Using the spin of an open shell in a 2-RDM bound: the π and unpaired electrons of the radical O=C1[C]=CO1 with its C2–C3 bond stretched to 1.70 Å

The radical C₃HO₂ (SMILES O=C1[C]=CO1, with its heavy atoms numbered from the left), with its C2–C3 bond stretched from 1.50 to 1.70 Å. Bond lengths in Å: O1–C2 1.17; C3–C4 1.32. We keep 7 electrons in 6 atom-centred combinations of ROHF/6-31G orbitals of the doublet, and freeze the other 28. They are 1 = p(O1), 2 = p(C2), 3 = p(O5), 4 = p(C3), 5 = p(C4), 6 = sp(C3).

H = Σ h_pq E_pq + ½ Σ (pq|rs)(E_pq E_rs − δ_qr E_ps), where E_pq = a_p†a_q + b_p†b_q, and a and b annihilate up and down electrons. Our bounds are for this finite model, defined by these rounded integrals, with h_pq = h_qp, (pq|rs) = (qp|rs) = (rs|pq) and all others zero. All energies are in millihartree.
h11 = −2123, h22 = −2308, h33 = −2636, h44 = −2157, h55 = −2073, h66 = −2225, h12 = −158, h13 = 8, h14 = 10, h15 = 2, h23 = −118, h24 = −65, h25 = −15, h34 = −11, h35 = −93, h45 = −133
(11|11) = 832, (11|22) = 382, (11|33) = 218, (11|44) = 188, (11|55) = 158, (11|66) = 189, (22|22) = 669, (22|33) = 346, (22|44) = 282, (22|55) = 238, (22|66) = 272, (33|33) = 813, (33|44) = 235, (33|55) = 321, (33|66) = 250, (44|44) = 624, (44|55) = 331, (44|66) = 528, (55|55) = 631, (55|66) = 300, (66|66) = 588
(12|12) = 5, (23|23) = 3, (24|24) = 2, (26|26) = 4, (35|35) = 2, (36|36) = 3, (45|45) = 5, (46|46) = 48, (56|56) = 3
(11|12) = −15, (11|13) = 7, (11|14) = 1, (11|15) = 2, (11|23) = −6, (11|24) = −4, (11|25) = −2, (11|34) = 1, (22|12) = −6, (22|14) = −1, (22|23) = −4, (22|24) = −7, (22|25) = −1, (22|34) = 2, (22|35) = 1, (33|12) = −6, (33|13) = 8, (33|15) = −1, (33|23) = −9, (33|24) = −1, (33|25) = 3, (33|34) = 5, (33|35) = −8, (33|45) = −2, (44|12) = −4, (44|14) = 3, (44|24) = −4, (44|25) = 2, (44|34) = 5, (44|35) = −1, (44|45) = −10, (55|12) = −4, (55|15) = 3, (55|23) = 1, (55|34) = 2, (55|35) = −2, (55|45) = −10, (66|12) = −3, (66|14) = 3, (66|23) = −1, (66|24) = −6, (66|25) = 2, (66|34) = 4, (66|35) = −2, (66|45) = −12
(12|13) = −1, (13|23) = −1, (16|46) = 1, (23|35) = 1, (24|45) = 1, (26|46) = −3, (26|56) = 1, (46|56) = −4

How cheaply can we narrow the window on the energy E of the lowest doublet, and how much comes from its spin alone? The variational 2-RDM (two-electron reduced density matrix) lower bound, or bootstrap, is a semidefinite program. Its unknowns are the one- and two-body moments (expectation values), and it minimizes ⟨H⟩ under conditions that the true state meets. The moments that it finds, the minimizer, need not be those of any state. They can be taken real, and averaged over spin rotations and the changes of orbitals' signs that leave H unchanged. For an open shell, averaging over rotations makes the program smaller but the bound weaker. We start with the sum rules ⟨N⟩ = 7, ⟨E_pq N⟩ = 7⟨E_pq⟩ and ⟨S²⟩ = ¾, and with ⟨O†O⟩ ≥ 0 for every O that removes two electrons (the P condition), adds two (Q) or moves one (G). Our plan from the start is to take the state with Sz = S in place of the average over rotations. In the first step we compare that with some cheap conditions, and then we set a target for the gap. At each later step we try further conditions, going on to larger ones, up to a limit, if none gains much. We shortlist them by their results, and from that list keep the cheapest that meets the target, or else the cheapest that gains at least two thirds as much as the best.

For orbital 1, say, α1 = a1†a1, β1 = b1†b1, α1′ = 1 − α1, n1 = E11, q1 = n1 − 1, S1 is its spin, and s1 projects on single occupation. A configuration lists the number of electrons in each orbital. The upper bound comes from a trial state, here the lowest doublet eigenvector, at −10330.867. Its main configurations, with their weights rounded down, are 112111 37.0%, 202111 20.7%, 112201 7.2%, 112021 7.0%, 211111 4.2%, 202201 4.2%. Numbers are computed in floating point unless they are called proved. Proved bounds are rounded outwards. Unproved energies and gains can be off by 1 in their last digit, as we round them so that they add up. Working uses the printed numbers, an expectation value given without working uses the unrounded moments, and a 0 may be a small number rounded.

Step 1. P, Q and G give −10335.663, which leaves a gap of 4.796. We show a few of the moments, rounded, in units of 10⁻⁴. We mostly pick ones that differ a lot from the trial state's, or that a test below depends on.
moment | meaning | trial state | minimizer
q5q6 | excess electrons in p(C4) times excess electrons in sp(C3) | 0 | 23
S1·S6 | spin correlation of p(O1) and sp(C3) | −29 | −208
S4·S5 | spin correlation of p(C3) and p(C4) | −4935 | −5078
S4·S6 | spin correlation of p(C3) and sp(C3) | 893 | 1142
E23 | an electron from p(O5) to p(C2) | 3561 | 3624
E42 | an electron from p(C2) to p(C3) | 1075 | 1118
E65² | a pair from p(C4) to sp(C3) | 0 | −36
Against the trial state, the minimizer changes the terms of H that move no electrons by −5.78. Among the others, it saves most on moving an electron from p(O5) to p(C2) (−1.76), then an electron from p(C2) to p(C3) (−0.78), then an electron from p(O5) to p(C4) (−0.64).

In this step we search separately for inequalities that involve the total spin, and reserve up to two numbered tests for them, even if other kinds of test promise more. To find the other numbered tests, we scan thousands of simple inequalities and equations at the minimizer, and pick a few that it breaks, favouring short ones with a large estimated gain. For contrast, we sometimes add one that it meets.

(1) While sp(C3) holds one electron, the other orbitals have spin 0 or 1, to make ½ in all. Then S6·S = ½(S² + S6² − (S − S6)²) is ¾ or −¼. So S6·S ≤ ¾ s6.
⟨S6·S⟩ = ⟨¾ s6 + S1·S6 + S2·S6 + S3·S6 + S4·S6 + S5·S6⟩ = ¾(9932) + (−208) + 2 + (−27) + 1142 + (−960) = 7398
⟨¾ s6 − S6·S⟩ = ¾(9932) − 7398 = 51, so it holds. The trial state gives 194.

Erdahl's T1 condition is ⟨O†O + OO†⟩ ≥ 0 for any sum O of products of three annihilators. The three-body terms cancel.
(2) This tests the amplitude for moving an electron from p(O1) to p(C3) with the T1 operators u = a4a5b6, v = b4a5a6 and w = a1a5b6, writing (u,v) for ⟨u†v + vu†⟩.
(u,u) = ⟨α4α5β6 + α4′α5′β6′⟩ = ⟨1 − α4 − α5 − β6 + α4α5 + α4β6 + α5β6⟩ = 115
(v,v) = ⟨β4α5α6 + β4′α5′α6′⟩ = ⟨1 − β4 − α5 − α6 + β4α5 + β4α6 + α5α6⟩ = 2860
(w,w) = ⟨α1α5β6 + α1′α5′β6′⟩ = ⟨1 − α1 − α5 − β6 + α1α5 + α1β6 + α5β6⟩ = 2795
(u,v) = ⟨−a4†b6†b4a6⟩ = 762
(u,w) = ⟨−a4†a1 + a4†a1α5 + a4†a1β6⟩ = 390
(v,w) = ⟨−a6†b4†b6a1⟩ = −50
For O = 7u − 2v − w, (O,O) = 49(115) + 4(2860) + 2795 − 28(762) − 14(390) + 4(−50) = −7126, which is impossible. The trial state gives 4415.

(3) An orbital that is empty or doubly occupied acts as a spin ½ (Anderson's pseudospin), which adding a pair flips. W = ¼[(n5 − 1)(n6 − 1) − (E56² + E65²)] is a product of the pseudospins of p(C4) and sp(C3). It is ¼ or −¾ if neither is singly occupied, and otherwise 0. So W ≤ ¼(1 − s6).
⟨¼(1 − s6) − W⟩ = ⟨¼ − ¼ s6 − ¼ q5q6 + ½ E65²⟩ = 2500 − ¼(9932) − ¼(23) + ½(−36) = −6.75, which is impossible. The trial state gives 0.

T2 is like T1, but for products of a creator followed by two annihilators. T2′ extends T2 by letting each of its two squares add its own single annihilators, on any of the same orbitals, to O. Three sets in braces give the orbitals for each of O's three factors. We can ask that a few orbitals have a positive reduced density matrix, with only the electron numbers and spins that the other orbitals can complete. Its higher moments are new unknowns, shared with any other condition on those orbitals.
A condition's cost is its number of Lagrange multipliers: one for an equation or inequality, and r(r + 1)/2 for each spin block with r rows, which makes 2034 for P, Q and G. Its least eigenvalue is that of its matrix at the current minimizer, in the moments' units, with a row for each distinct product of operators. Its gain is the rise in the bound when we add it and solve again. A density matrix has a row for each allowed state. Higher moments are chosen to make the least eigenvalue as large as possible, even where kept conditions share them.
Instead of averaging over rotations, we can take the member |ψ⟩ of the multiplet with Sz = S. Its up and down moments are then separate unknowns, the sum rules say that N↑ − 4, N↓ − 3 and S₊ = Σ a_p†b_p annihilate it, and each block has one change in Sz instead of one spin.
To search for good orbitals for a type of condition, we estimate the gains of many choices, solve with up to three of the most promising, and list the best. Other candidates may just take the orbitals of a numbered test. In all we solve with 11 conditions, and list 9.
condition | cost | least eigenvalue | gain
(3) alone | 1 | – | 0.033
(1) for every choice of orbitals | 6 | – | 0.000
density matrix of {5,6} | 15 | −3.6 | 0.071
T1 on {4}{2,3,4,6}{1,2,3,5,6} | 396 | −243 | 2.422
density matrix of {1,4,5,6} | 846 | −7.1 | 2.123
density matrix of {2,4,5,6} | 846 | −7.1 | 2.623
T2′ on {2,3,4,5,6}†{4,5}{5,6} | 1155 | −280 | 2.314
T2 on {2,3,4,5,6}†{6}{2,3,4,5,6} | 1245 | −329 | 2.776
P, Q and G for Sz = S | 5772 | – | 3.577
Taking Sz = S gains most in this table, but we put a low cap on the others' cost. Adding all of T1 instead would gain 3.723 at a cost of 2695. As planned, we take Sz = S from now on, and the gap falls to 1.219. We set a target of 0.1.

Step 2.
moment | meaning | trial state | minimizer
q2q6 | excess electrons in p(C2) times excess electrons in sp(C3) | 0 | 25
α1 − β1 | spin density of p(O1) | −35 | −71
α2 − β2 | spin density of p(C2) | 46 | 77
S1·S4 | spin correlation of p(O1) and p(C3) | 75 | 158
E42 | an electron from p(C2) to p(C3) | 1075 | 1134

The negative eigenvalues of the whole T1 matrix, over spin orbitals, add up to −505 in those units, with most weight on products of the orbitals 166 (9%), 123 (6%), 124 (5%) and 125 (5%). Those of T2 add up to −2313, led by 5†45 (3%), 2†12 (3%), 1†12 (3%) and 4†45 (3%).

(4) X = α6 + β6 − β2 takes integer values, so X(X − 1) ≥ 0.
⟨½X(X − 1)⟩ = ⟨β2 − β2α6 − β2β6 + α6β6⟩ = 3941 − 3882 − 76 + 7 = −10, which is impossible. The trial state gives 0.

(5) W = ¼[(n2 − 1)(n6 − 1) + (E26² + E62²)] is a product of the pseudospins of p(C2) and sp(C3). It is ¼ or −¾ if neither is singly occupied, and otherwise 0. So W ≤ ¼(1 − s6).
⟨¼(1 − s6) − W⟩ = ⟨¼ α2 + ¼ β2 − ¼ α2α6 − ¼ β2α6 − ¼ α2β6 − ¼ β2β6 + ½ α6β6 − a6†b6†b2a2⟩ = ¼(4018) + ¼(3941) − ¼(3958) − ¼(3882) − ¼(76) − ¼(76) + ½(7) − 0 = −4.75, which is impossible. The trial state gives 0.

Braces limit O to some orbitals. Spin-resolved P, Q and G count only the part of O|ψ⟩ whose spin equals its Sz = M ≥ 0. With O′ = [S₊, O] and O″ = [S₊, O′], its squared norm is ⟨O†O⟩ − ⟨O′†O′⟩/(2M + 2) + ⟨O″†O″⟩/(2(2M + 2)(2M + 3)). The quadrupole sum rules say that all two-body operators of spin 2 have zero expectation in a doublet.
We solve with 21 conditions, and list 12. From a long list like this one we also drop some at random, but never the best of all.
condition | cost | least eigenvalue | gain
(5) alone | 1 | – | 0.033
T2 on {1,2,5}†{6}{6} | 12 | −35 | 0.049
density matrix of {2,6} | 26 | – | 0.037
(4) for every choice of orbitals | 30 | – | 0.033
quadrupole sum rules | 120 | – | 0.108
T2′ on {2,6} | 216 | −9.2 | 0.037
T1 on {4,5}{4,5}{1,2,3,5} | 318 | −15 | 0.107
spin-resolved Q | 786 | −4.3 | 0.047
spin-resolved P | 786 | −3.6 | 0.015
T1 on {1,2,4}{1,3,4,5}{2,3,4,5} | 2462 | −29 | 0.723
T1 on {1,2,3,4,5} | 2660 | −29 | 0.818
spin-resolved G | 3294 | −28 | 0.164
We keep T1 on {1,2,4}{1,3,4,5}{2,3,4,5}, and the gap falls to 0.496.

Step 3. The unit is now 10⁻⁵.
moment | meaning | trial state | minimizer
α1 − β1 | spin density of p(O1) | −352 | −858
α2 − β2 | spin density of p(C2) | 464 | 864
S1·S6 | spin correlation of p(O1) and sp(C3) | −285 | −764
E42 | an electron from p(C2) to p(C3) | 10752 | 10957
E62E64 | electrons from p(C2) to sp(C3) and from p(C3) to sp(C3) | 0 | 45

The negative eigenvalues of T1 add up to −555, led by 355 (10%), 456 (7%), 166 (6%) and 566 (6%). Those of T2 add up to −4584, led by 5†45 (4%), 4†45 (3%), 3†35 (3%) and 1†12 (2%).

(6) This tests the amplitude for moving two electrons from p(C2) and p(C3) to sp(C3) with the T2′ operators u = b2†a6b6, v = α6′a4 and w = β6a4.
(u,u) = ⟨β2′α6β6 + β2α6′β6′⟩ = ⟨β2 − β2α6 − β2β6 + α6β6⟩ = 39301 − 38692 − 634 + 35 = 10
(v,v) = ⟨α4α6′ + α4′α6′⟩ = ⟨1 − α6⟩ = 100000 − 98662 = 1338
(w,w) = ⟨α4β6 + α4′β6⟩ = ⟨β6⟩ = 1368
(u,v) = ⟨−a6†b6†b2a4⟩ = −49
(u,w) = ⟨a6†b6†b2a4⟩ = 49
(v,w) = ⟨β6 − α6β6⟩ = 1368 − 35 = 1333
For O = 2u + v − w, (O,O) = 4(10) + 1338 + 1368 + 4(−49) − 4(49) − 2(1333) = −312, which is impossible. The trial state gives 0.

We solve with 16 conditions, and list 12.
condition | cost | least eigenvalue | gain
(6) alone | 1 | – | 0.004
quadrupole sum rules | 120 | – | 0.030
T1 on {4,6}{4,6}{1,2,3,5,6} | 526 | −21 | 0.010
spin-resolved P | 786 | −12 | 0.006
spin-resolved Q | 786 | −23 | 0.016
T2′ on {2,4,6} | 1896 | −42 | 0.005
T1 on {1,2,3,4,5} | 2660 | −54 | 0.095
spin-resolved G | 3294 | −142 | 0.055
T2 on {2,3,4,5,6}†{4,5,6}{4,5,6} | 3900 | −20 | 0.006
all of T1 | 8610 | −59 | 0.149
T2′ on {2,3,4,5} | 9912 | −79 | 0.198
T2 on {1,2,3,5}†{1,2,5}{1,2,3,4,5} | 15852 | −38 | 0.086
We keep all of T1, and the gap falls to 0.347.

Step 4. The unit is now 10⁻⁴.
moment | meaning | trial state | minimizer
α1 − β1 | spin density of p(O1) | −35 | −66
α2 − β2 | spin density of p(C2) | 46 | 73
S1·S6 | spin correlation of p(O1) and sp(C3) | −29 | −59
S2·S6 | spin correlation of p(C2) and sp(C3) | 35 | 60
E42 | an electron from p(C2) to p(C3) | 1075 | 1091
Against the trial state, the minimizer changes the terms of H that move no electrons by −0.25. Among the others, it saves most on moving an electron from p(C2) to p(C3) (−0.26), then an electron from p(O5) to p(C2) (−0.20), then an electron from p(O5) to p(C4) (−0.18).

The negative eigenvalues of T2 add up to −245, led by 5†45 (4%), 3†12 (4%), 1†23 (4%) and 4†45 (3%).

(7) In a doublet, the spins of p(O1) and sp(C3) are correlated equally along every axis, since 3 S1z S6z − S1·S6 has spin 2, which can't couple ½ to ½.
⟨3 S1z S6z − S1·S6⟩ = ⟨½ α1α6 − ½ β1α6 − ½ α1β6 + a1†b6†b1a6 + ½ β1β6⟩ = ½(6481) − ½(6558) − ½(93) + 37 + ½(81) = −7.5, which is impossible.

We solve with 9 conditions, and list 7.
condition | cost | least eigenvalue | gain
quadrupole sum rules | 120 | – | 0.028
density matrix of {1,2,6} | 218 | – | 0.002
spin-resolved Q | 786 | −1.2 | 0.012
spin-resolved P | 786 | −0.67 | 0.007
spin-resolved G | 3294 | −10 | 0.024
T2′ on {1,2,3,4}†{1,2,5}{1,2,5} | 3578 | −1.3 | 0.010
T2′ on {2,3,4,5} | 9912 | −6.3 | 0.111
We keep T2′ on {2,3,4,5}, and the gap falls to 0.236.

Step 5. The unit is now 10⁻⁵.
moment | meaning | trial state | minimizer
α1 − β1 | spin density of p(O1) | −352 | −690
α2 − β2 | spin density of p(C2) | 464 | 764
S1·S6 | spin correlation of p(O1) and sp(C3) | −285 | −584
S2·S6 | spin correlation of p(C2) and sp(C3) | 349 | 608
E42 | an electron from p(C2) to p(C3) | 10752 | 10879

The negative eigenvalues of T2 add up to −1802, led by 1†12 (5%), 2†12 (4%), 3†12 (4%) and 1†23 (4%).

condition | cost | least eigenvalue | gain
quadrupole sum rules | 120 | – | 0.020
spin-resolved P | 786 | −8.1 | 0.006
spin-resolved Q | 786 | −3.7 | 0.002
spin-resolved G | 3294 | −142 | 0.020
T2′ on {1,2,3,4} | 9912 | −54 | 0.073
T2 on {1,2,3,4}†{1,2,5}{1,2,3,4,5} | 15852 | −30 | 0.037
T2 on {1,2,3,4,5}†{1,3,4,5}{1,2,3,4,5} | 31620 | −61 | 0.150
T2′ on {1,2,3,4,5} | 36960 | −101 | 0.212
We keep T2 on {1,2,3,4,5}†{1,3,4,5}{1,2,3,4,5}, and the gap falls to 0.086.

That meets the target. All three spin-resolved conditions and the quadrupole sum rules, in place of our additions, would leave 0.933. Leaving out each addition in turn would lose 0.000, 0.028, 0.010 and 0.150. So T2′ on {2,3,4,5}, the costliest that the target can spare, could now be dropped, which would save 9912 and leave a gap of 0.096. For comparison, P, Q and G for Sz = S would leave 0.347 with all of T1 at a cost of 8610, or 0.011 with all of T2′ at a cost of 109632.

For the conditions that we kept, the Lagrange multipliers write H as a constant plus terms with nonnegative expectation values (a sum-of-squares certificate, too long to print). Rounding them and the trial state, checking in exact arithmetic and rounding the result outwards proves −10330.954 ≤ E ≤ −10330.867.
Evaluating the certificate in the trial state shows where the remaining gap is, rounded so as to add up: 0.002 in P, 0.006 in Q, 0.026 in G, 0.007 in all of T1, 0.009 in T2′ on {2,3,4,5} and 0.036 in T2 on {1,2,3,4,5}†{1,3,4,5}{1,2,3,4,5}. The other condition has under 0.001.